The mean square charge of C in HCAs from density matrices under an energy cap

HCAs is linear, in the order H–C–As along z. It has C–H = 1.09 Å and C–As = 1.65 Å. Ĥ is the Coulomb Hamiltonian of 10 electrons (30 more are frozen) in 9 orbitals: 8σ² 9σ² 10σ² 4π⁴ of Hartree–Fock (RHF) in cc-pVDZ, and the 4 virtual combinations closest to the STO-3G space. Its rounded integrals define a finite-basis problem, not the continuum one. Energies are in mEh, with totals counted from E(RHF) = −2272.545 Eh. The Fock levels are 8σ −940 (51% on C), 9σ −718 (45% on C), 10σ −476 (75% on As), 4π −358 (51% on As), 5π 173 (51% on C), 11σ 423 and 12σ 725 (45% on C). Percentages are uncertified weights of orbitals on atoms and, below, of vectors in excitations i → a of the RHF determinant (only the largest are listed).

ψ is the lowest of 1436 ¹A₁ states (in C₂v), and A is the mean square charge of C, (n − 4)², where n counts the electrons in its valence atomic orbitals. Operators are projected on these states. Atomic orbitals are the valence STO-3G functions, projected on the active orbitals and Löwdin-orthogonalized. Enclose ⟨A⟩ in ψ by semidefinite programs over the 570 elements of the one- and two-electron density matrices, given the electron number N, the spin S and an upper bound U on the energy. Bounds are rounded outwards. Widths are taken from the printed bounds; other table entries, intermediate steps and diagnostics use unrounded values.

On the ¹A₁ states, verified factorizations give A₋ = 0 ≤ A ≤ A₊ = 16. Every state has ⟨O†O⟩ ≥ 0 for O ~ aa (D), a†a† (Q) and a†a (G), and ⟨O†O + OO†⟩ ≥ 0 for aaa (T1) and a†aa (T2). For O ~ a†a that keep its spin and spatial symmetry, the eigenstate ψ also obeys 12 Brillouin equations ⟨[Ĥ, O]⟩ = 0 (B) and, being the lowest, stability, ⟨[O†, [Ĥ, O]]⟩ ≥ 0 (St). So ⟨A⟩ lies between the extremes of A over all density matrices that pass these tests and have ⟨Ĥ⟩ ≤ U; no gap is needed. With U = −128.97, from full CI, verified dual solutions give these intervals, whose widths are in units of 0.887, the distance from RHF's 2.043 to the uncertified true 1.156:
conditions | largest block | seconds | energy ≥ | ⟨A⟩ | width
D and occupations ≤ 2 | 21 | 0.23 | −4395 | [−19.1, 23.0] | 47
DQ | 21 | 0.28 | −918 | [−12.1, 3.7] | 18
DQG | 33 | 0.69 | −151 | [0.75, 1.54] | 0.89
DQG + B | 33 | 0.64 | −151 | [0.79, 1.46] | 0.76
DQG + T1 + T2 | 245 | 23 | −130.2 | [1.05, 1.24] | 0.21
DQG + T1 + T2 + B | 245 | 22 | −130.2 | [1.07, 1.23] | 0.18

B removes 15% of the DQG width. It cannot raise the energy bound, since the relaxed set is closed under orbital rotations. T1 and T2 take the distance from that bound to U from 22.03 to 1.23, for which a square-root law predicts a width of 0.79×√(1.23/22.03) ≈ 0.19; it is 0.19. Keeping occupations between 0 and 2, DQG + B gives [0.77, 1.49] without D, [0.67, 1.60] without Q and [−12.0, 3.5] without G.

On states of this N and S, with the squares O†O sorted by O's spin, the DQG certificates read, with rounded multipliers, A − 0.75 ⪰ 0.00626(U − Ĥ) + squares, whose mean in ψ includes 76% from singlet G, 11% from triplet G and 8.2% from singlet Q; and 1.54 − A ⪰ 0.0122(U − Ĥ) + squares, whose mean in ψ includes 49% from singlet G, 22% from triplet G and 18% from singlet Q. DQG's extreme one-electron density matrices (uncertified) differ most in:
element | at the minimum | in ψ | at the maximum
4π–5π | 0.038 | −0.012 | −0.076
5π (one orbital) | 0.165 | 0.087 | 0.068
4π (one orbital) | 1.846 | 1.917 | 1.939
9σ–12σ | 0.034 | 0.011 | −0.014
The minimum has |⟨[Ĥ, O]⟩| = 87 for the rotation of 4π into 5π, and a violated doublet T2 condition, led by a†(4π) a(4π) a(5π). The maximum has |⟨[Ĥ, O]⟩| = 140 for the rotation of 4π into 5π, and a violated doublet T2 condition, led by a†(4π) a(4π) a(5π).

Looser caps give these intervals, beside the extremes over genuine states under the same cap:
cap U | all ¹A₁ states (uncertified) | DQG | DQG + B | DQG + B + St
none | – | [A₋, A₊] | [A₋, A₊] | [A₋, 7.4]
0 (RHF) | [0.5, 2.5] | [0.4, 2.7] | [0.4, 2.4] | [0.4, 2.4]
−116.7 (CISD) | [0.90, 1.48] | [0.69, 1.67] | [0.73, 1.58] | [0.73, 1.58]
−128.97 (full CI) | [1.151, 1.162] | [0.75, 1.54] | [0.79, 1.46] | [0.79, 1.46]

With no cap, B and St leave 46% of DQG's interval, and B alone 100%. The RHF value, 2.043, is first excluded by DQG, and DQG + T1 + T2 + B proves that correlation in this space lowers ⟨A⟩ by 0.81 to 0.98.